Contact forces on a line: energy bounds for AAAABC with masses 2 : 1 : 2

Particles on a continuous line, at zero total momentum, have H = Σpᵢ²/2mᵢ − Σgᵢⱼ δ(xᵢ − xⱼ), with ħ = 1, masses m_A = 2, m_B = 1 and m_C = 2, and couplings g_AA = 0, g_AB = 1, g_AC = 0 and g_BC = 2. Like particles are bosons. Bound the bottom E of the spectrum of AAAABC, and test its stability.

Bounds given as decimals are rounded outwards (lower ones down, upper ones up), and decimal values of ε down. Percentages come from the printed numbers.

Pairs. If the kinetic energy is shared out as Σaᵢⱼpᵢⱼ², with pᵢⱼ conjugate to xᵢ − xⱼ, each attractive pair contributes at least −g²/4a. With μ the reduced mass, the naive a = 1/(10μ) drops the pairs' overall motion, and Hall and Post's a = (mᵢ + mⱼ)/(2μΣm) does not. Their optimized version also mixes spectators' momenta into each pᵢⱼ (particles are numbered alphabetically). Percentages are gaps to the best upper bound, relative to its size.
The attractive pairs AB and BC get a = (3/20, 3/20) and E ≥ 4 × (−5/3) − 20/3 = −40/3 (318%), or a = (9/44, 9/44) and E ≥ 4 × (−11/9) − 44/9 = −88/9 (207%). With p₁₅ = (p₁ − p₅)/2 − (31/144)(p₂ + p₃ + p₄) − (31/108)p₆ and p₅₆ = (p₅ − p₆)/2 + (7/198)(p₁ + p₂ + p₃ + p₄), the shares can be a = (0.4882, 0.6613), rounded down, and E ≥ −3.561 (12%).

Orderings. Cut space into the orderings of the particles, and split each contact's g into shares y and y′ for the two orderings that meet there. In one ordering, give the particles numbers u that step up by y from left to right. Completing the squares |∂ᵢΨ + 2mᵢuᵢΨ|², with Σmu shifted to 0, absorbs those shares and leaves the energy ε = −2[Σmu² − (Σmu)²/Σm], so E ≥ min ε. One choice is y = g/2. Another is Barta's, 2mᵢuᵢ = −∂ᵢ ln ψ for ψ = exp(−Σκᵢⱼ|xᵢ − xⱼ|) with κ = μg, and then ε is ψ's local energy. Mirror images are counted together.
Here κ = 0 (AA), 2/3 (AB), 0 (AC) and 4/3 (BC).
ordering | ε for y = g/2 | 2mu from ψ | its ε
AAAABC | −80/11 | −2/3, −2/3, −2/3, −2/3, 4/3, 4/3 | −16/9
AAAACB | −20/11 | −2/3, −2/3, −2/3, −2/3, −4/3, 4 | −80/9
AAABAC | −53/11 | −2/3, −2/3, −2/3, 0, 2/3, 4/3 | −8/9
AAABCA | −119/11 | −2/3, −2/3, −2/3, 0, 4/3, 2/3 | −8/9
AAACAB | −5/11 | −2/3, −2/3, −2/3, −4/3, −2/3, 4 | −80/9
AAACBA | −89/11 | −2/3, −2/3, −2/3, −4/3, 8/3, 2/3 | −40/9
AABAAC | −53/11 | −2/3, −2/3, −4/3, 2/3, 2/3, 4/3 | −16/9
AABACA | −53/11 | −2/3, −2/3, −4/3, 2/3, 4/3, 2/3 | −16/9
AABCAA | −122/11 | −2/3, −2/3, −4/3, 4/3, 2/3, 2/3 | −16/9
AACAAB | −5/11 | −2/3, −2/3, −4/3, −2/3, −2/3, 4 | −80/9
AACABA | −37/11 | −2/3, −2/3, −4/3, −2/3, 8/3, 2/3 | −40/9
ABAAAC | −37/11 | −2/3, −8/3, 2/3, 2/3, 2/3, 4/3 | −40/9
ABAACA | −37/11 | −2/3, −8/3, 2/3, 2/3, 4/3, 2/3 | −40/9
ACAAAB | −5/11 | −2/3, −4/3, −2/3, −2/3, −2/3, 4 | −80/9
BAAAAC | −5/11 | −4, 2/3, 2/3, 2/3, 2/3, 4/3 | −80/9
Halving is limited by AABCAA, where u = (0, 0, 1/2, 3/2, 3/2, 3/2) and E ≥ −2[55/4 − (19/2)²/11] = −122/11 (248%). Barta's choice is limited by AAAACB, and gives E ≥ −80/9 (179%).

Best shares. Maximizing min ε, with y + y′ ≥ g at each contact, is a convex problem, whose solution is rounded here. The last column compares its multipliers with the orderings' probabilities in the best one-term trial state, each rounded so that they add up to 1.
ordering | y | ε | probability
AAAABC | 0, 0, 0, 0.46, 0.58 | −3.577 | 0.060 / 0.067
AAAACB | 0, 0, 0, −0.03, 1.42 | −3.547 | 0.077 / 0.049
AAABAC | 0, 0, 0.18, 0.54, 0.24 | −3.547 | 0.053 / 0.065
AAABCA | 0, 0, 0.17, 0.79, −0.24 | −3.553 | 0.085 / 0.119
AAACAB | 0, 0, −0.04, 0.03, 1.4 | −3.569 | 0.073 / 0.043
AAACBA | 0, 0, −0.09, 1.21, −0.4 | −3.585 | 0.093 / 0.108
AABAAC | 0, −0.1, 0.82, 0, 0.17 | −3.555 | 0.048 / 0.053
AABACA | 0, −0.11, 0.83, 0.16, −0.17 | −3.514 | 0.076 / 0.097
AABCAA | 0, −0.12, 1, −0.16, 0 | −3.559 | 0.095 / 0.133
AACAAB | 0, −0.05, 0.04, 0, 1.39 | −3.541 | 0.065 / 0.036
AACABA | 0, −0.1, 0.09, 1.12, −0.39 | −3.592 | 0.082 / 0.089
ABAAAC | −0.38, 1.1, 0, 0, 0.11 | −3.564 | 0.042 / 0.036
ABAACA | −0.39, 1.11, 0, 0.1, −0.11 | −3.557 | 0.066 / 0.065
ACAAAB | −0.06, 0.05, 0, 0, 1.39 | −3.563 | 0.052 / 0.026
BAAAAC | 1.38, 0, 0, 0, 0.06 | −3.535 | 0.033 / 0.014
So E ≥ −3.592, and with six decimals in y, E ≥ −3.559 (12%, 0.1 s).

Upper bounds. The state exp(−Σ c × gap between neighbours) is continuous if each rate c depends only on the two groups that the gap separates, and an ordering then has weight Π1/c, as does its mirror image.
Barta's ψ has c = 2/3 (A|AAABC), 4 (B|AAAAC), 4/3 (C|AAAAB), 4/3 (AA|AABC), 10/3 (AB|AAAC), 2 (AC|AAAB), 8/3 (BC|AAAA), 2 (AAA|ABC) and 8/3 (AAB|AAC), and the weighted mean of its ε gives E ≤ −8/3. Rates (1.2, 3, 2.2, 2.2, 3.3, 3, 2.9, 2.7, 3.3) give −3.119, and a sum of six such terms gives −3.190 (9.9 s).

Result. The same method bounds the fragments, whose energies are the break-up thresholds. For the whole cluster, −3.559 ≤ E ≤ −3.190. The thresholds obey E(AAABC) ≥ −2.958, E(AABC) + E(AA) ≥ −2.382, E(ABC) + E(AAA) ≥ −1.836 and E(AAAAB) ≥ −1.778, and the rest are no lower than the last, so AAAABC is stable by at least 0.23.